A sum of squares for a cluster–Ising model on a graph of six sites and eight bonds

Each site has a spin ½ with Pauli matrices X, Y, Z, and a string is a product of these. Enclose the lowest eigenvalue E₀ of
  (a) H = −2X₁Z₂Z₃ − 2Z₁X₂Z₄Z₅ − 2Z₁X₃Z₄Z₅ − 2Z₂Z₃X₄Z₆ − 2Z₂Z₃X₅Z₆ − 2Z₄Z₅X₆ + 2X₁X₂ + 2X₁X₃ − 3X₂X₄ − 3X₂X₅ − 3X₃X₄ − 3X₃X₅ + 2X₄X₆ + 2X₅X₆
  (b) H = −3X₁Z₂Z₃ − 3Z₁X₂Z₄Z₅ − 3Z₁X₃Z₄Z₅ − 3Z₂Z₃X₄Z₆ − 3Z₂Z₃X₅Z₆ − 3Z₄Z₅X₆ + 3Y₁Y₂ + 3Y₁Y₃ + Y₂Y₄ + Y₂Y₅ + Y₃Y₄ + Y₃Y₅ + 3Y₄Y₆ + 3Y₅Y₆

Bounds are rounded outwards (lower ones down, upper ones up). Unless stated otherwise, percentages come from the rounded numbers as printed.

(a) Giving each term its own lowest eigenvalue, E₀ ≥ −32. The aim is to write the energy as a constant plus squares A†A, whose means cannot be negative. H is unchanged by the site permutations (1 6)(2 4 3 5) and (2 3). Average the ground state over the group that these generate, and write ≃ between operators that then have equal means. Then H ≃ −4X₁Z₂Z₃ − 8Z₁X₂Z₄Z₅ + 8X₁X₂ − 12X₂X₄. In A†A, two strings with real coefficients leave a cross term only if they commute, and a relative factor i reverses that. Take
  A₁ = 10X₃X₄ − 3iZ₂Z₃Y₆ − 6X₂X₃ + 3X₁X₄ + 3iX₁Z₂Y₃X₄
    A₁†A₁ = 163 − 60Z₂Y₃X₄Y₆ − 120X₂X₄ + 60X₁X₃ − 60X₁Z₂Z₃ − 36X₁X₂X₃X₄ ≃ 163 − 60Y₁X₂Y₄Z₅ − 120X₂X₄ + 60X₁X₂ − 60X₁Z₂Z₃ − 36X₁X₂X₃X₄
  A₂ = 2 − 3Z₂Z₃X₅Z₆ + X₃X₄ + 2X₅X₆ + 2iZ₂Y₃Z₆
    A₂†A₂ = 22 − 12Z₂Z₃X₅Z₆ + 4X₃X₄ + 8X₅X₆ − 12X₃X₅ + 4X₃X₄X₅X₆ − 4Z₂Z₃X₄Z₆ + 8Z₂Y₃X₅Y₆ ≃ 22 − 16Z₁X₂Z₄Z₅ − 8X₂X₄ + 8X₁X₂ + 4X₁X₂X₃X₄ + 8Y₁X₂Y₄Z₅
Let W = 2A₁†A₁ + 15A₂†A₂, and compare it with the energy term by term:
operator | coefficient in W | in 30H
X₁Z₂Z₃ | 2·(−60) = −120 | −120
Z₁X₂Z₄Z₅ | 15·(−16) = −240 | −240
X₁X₂ | 2·60 + 15·8 = 240 | 240
X₂X₄ | 2·(−120) + 15·(−8) = −360 | −360
Y₁X₂Y₄Z₅ | 2·(−60) + 15·8 = 0 | 0
X₁X₂X₃X₄ | 2·(−36) + 15·4 = −12 | 0
1 | 2·163 + 15·22 = 656 | 0
So 30H ≃ W − 656 + 12X₁X₂X₃X₄. As ⟨W⟩ ≥ 0 and no string's mean exceeds 1 in size, E₀ ≥ (−656 − 12)/30 = −334/15 ≥ −22.2667.

For an upper bound, start from the uniform mixture with X₁X₂ = X₄X₆ = −1, X₂X₄ = X₃X₄ = X₂X₅ = 1. With c = cos θ and s = sin θ, U = exp(iθG/2) has U†PU = cP + i·sPG if P anticommutes with G. Apply U in turn for
  G = Y₂Z₃Z₆, c₁ = 40/41, s₁ = 9/41
  G = Z₁Y₄Z₅, c₂ = 40/41, s₂ = 9/41
Only products of the fixed strings have nonzero means in the starting state, so ⟨X₁Z₂Z₃⟩ = ⟨Z₄Z₅X₆⟩ = 0, ⟨Z₁X₂Z₄Z₅⟩ = ⟨Z₁X₃Z₄Z₅⟩ = c₁s₂ = 360/1681, ⟨Z₂Z₃X₄Z₆⟩ = ⟨Z₂Z₃X₅Z₆⟩ = s₁c₂ = 360/1681, ⟨X₁X₂⟩ = ⟨X₁X₃⟩ = ⟨X₄X₆⟩ = ⟨X₅X₆⟩ = −c₁c₂ = −1600/1681, ⟨X₂X₄⟩ = ⟨X₂X₅⟩ = ⟨X₃X₄⟩ = ⟨X₃X₅⟩ = c₁c₂ = 1600/1681. This gives ⟨H⟩ = −2·(360/1681) − 2·(360/1681) − 2·(360/1681) − 2·(360/1681) + 2·(−1600/1681) + 2·(−1600/1681) − 3·(1600/1681) − 3·(1600/1681) − 3·(1600/1681) − 3·(1600/1681) + 2·(−1600/1681) + 2·(−1600/1681) ≤ −20.7495.

Hence −22.2667 ≤ E₀ ≤ −20.7495, a gap of 7.3% of the trial energy's depth below the spectrum's mean (at 0). Numerically (uncertified) E₀ ≈ −21.9675, so the upper bound has 80% of the slack. Of the unrounded lower bound's slack in the ground state, in shares rounded to add up, the squares in turn hold 40%, 54%, and the leftover terms 6%.

(b) Term by term, E₀ ≥ −34. Average as before. Then H ≃ −6X₁Z₂Z₃ − 12Z₁X₂Z₄Z₅ + 12Y₁Y₂ + 4Y₂Y₄. Take
  A₁ = 8 − 5Z₂Z₃X₄Z₆ + 2Y₂Y₅ + 5Y₅Y₆ + 3X₆
    A₁² = 127 − 80Z₂Z₃X₄Z₆ + 32Y₂Y₅ + 80Y₅Y₆ + 48X₆ + 20Y₂Y₆ + 12Y₂Y₅X₆ ≃ 127 − 80Z₁X₂Z₄Z₅ + 32Y₂Y₄ + 80Y₁Y₂ + 48X₁ + 20Y₁Y₄ + 12X₁Y₂Y₄
  A₂ = 7 − 3Z₁X₂Z₄Z₅ − 2Z₁X₃Z₄Z₅ + 4Y₄Y₆ + Y₅Y₆ + 2iY₄Z₆ − 2iY₅Z₆
    A₂†A₂ = 87 − 42Z₁X₂Z₄Z₅ − 28Z₁X₃Z₄Z₅ + 56Y₄Y₆ + 14Y₅Y₆ + 12X₂X₃ − 12Z₁X₂X₄Z₅Z₆ + 12Z₁X₂Z₄X₅Z₆ − 8Z₁X₃X₄Z₅Z₆ + 8Z₁X₃Z₄X₅Z₆ − 12X₆ + 12Y₄Y₅X₆ ≃ 87 − 70Z₁X₂Z₄Z₅ + 70Y₁Y₂ + 12X₂X₃ − 12X₁ + 12X₁Y₂Y₃
  A₃ = 4X₂ − X₃ + 2iZ₂Y₄ + 4iX₁Y₂Z₃ − iX₁Z₂Y₃
    A₃†A₃ = 38 − 16X₂X₃ + 16Y₂Y₄ − 34X₁Z₂Z₃ − 16X₁Y₂Y₃ − 4X₁Y₃Y₄ ≃ 38 − 16X₂X₃ + 16Y₂Y₄ − 34X₁Z₂Z₃ − 16X₁Y₂Y₃ − 4X₁Y₂Y₄
  A₄ = 5Y₂ + 2Y₅ − Y₆ − 4iX₁X₂Z₃
    A₄†A₄ = 46 + 20Y₂Y₅ − 10Y₂Y₆ − 40X₁Z₂Z₃ − 4Y₅Y₆ ≃ 46 + 20Y₂Y₄ − 10Y₁Y₄ − 40X₁Z₂Z₃ − 4Y₁Y₂
Let W = A₁² + 4A₂†A₂ + 3A₃†A₃ + 2A₄†A₄:
operator | in W | in 30H
X₁Z₂Z₃ | 3·(−34) + 2·(−40) = −182 | −180
Z₁X₂Z₄Z₅ | −80 + 4·(−70) = −360 | −360
Y₁Y₂ | 80 + 4·70 + 2·(−4) = 352 | 360
Y₂Y₄ | 32 + 3·16 + 2·20 = 120 | 120
X₁ | 48 + 4·(−12) = 0 | 0
Y₁Y₄ | 20 + 2·(−10) = 0 | 0
X₁Y₂Y₄ | 12 + 3·(−4) = 0 | 0
X₂X₃ | 4·12 + 3·(−16) = 0 | 0
X₁Y₂Y₃ | 4·12 + 3·(−16) = 0 | 0
1 | 127 + 4·87 + 3·38 + 2·46 = 681 | 0
So 30H ≃ W − 681 + 2X₁Z₂Z₃ + 8Y₁Y₂. Thus E₀ ≥ (−681 − 2 − 8)/30 = −691/30 ≥ −23.0334.

For an upper bound, start from the state with Y₁Y₂ = Y₁Y₃ = Y₄Y₆ = Y₅Y₆ = −1, X₁Z₂Z₃ = Z₄Z₅X₆ = 1. Apply U in turn for
  G = Y₃X₄Z₅X₆, c₁ = 4/5, s₁ = −3/5
  G = Z₂Z₃Y₄X₅X₆, c₂ = 24/25, s₂ = 7/25
  G = Z₁X₂Z₄X₅Y₆, c₃ = 24/25, s₃ = 7/25
  G = Z₂Z₃X₄Y₅X₆, c₄ = 24/25, s₄ = 7/25
Then ⟨X₁Z₂Z₃⟩ = ⟨Z₄Z₅X₆⟩ = c₁ = 4/5, ⟨Z₁X₂Z₄Z₅⟩ = s₃c₄ = 168/625, ⟨Z₁X₃Z₄Z₅⟩ = 0, ⟨Z₂Z₃X₄Z₆⟩ = c₃s₄ = 168/625, ⟨Z₂Z₃X₅Z₆⟩ = s₂ = 7/25, ⟨Y₁Y₂⟩ = −c₂c₄ = −576/625, ⟨Y₁Y₃⟩ = −c₂c₃c₄ = −13824/15625, ⟨Y₂Y₄⟩ = s₁c₂ = −72/125, ⟨Y₂Y₅⟩ = s₁c₄ = −72/125, ⟨Y₃Y₄⟩ = s₁c₂c₃ = −1728/3125, ⟨Y₃Y₅⟩ = s₁c₃c₄ = −1728/3125, ⟨Y₄Y₆⟩ = −c₂c₃ = −576/625, ⟨Y₅Y₆⟩ = −c₃c₄ = −576/625. This gives ⟨H⟩ = −3·(4/5) − 3·(168/625) − 3·(168/625) − 3·(7/25) − 3·(4/5) + 3·(−576/625) + 3·(−13824/15625) − 72/125 − 72/125 − 1728/3125 − 1728/3125 + 3·(−576/625) + 3·(−576/625) ≤ −20.4593.

Hence −23.0334 ≤ E₀ ≤ −20.4593, a gap of 13% of the trial energy's depth below the spectrum's mean (at 0). Numerically E₀ ≈ −21.4700, so the lower bound has 61% of the slack. The squares hold 40%, 32%, 9%, 6%, and the leftover terms 13%.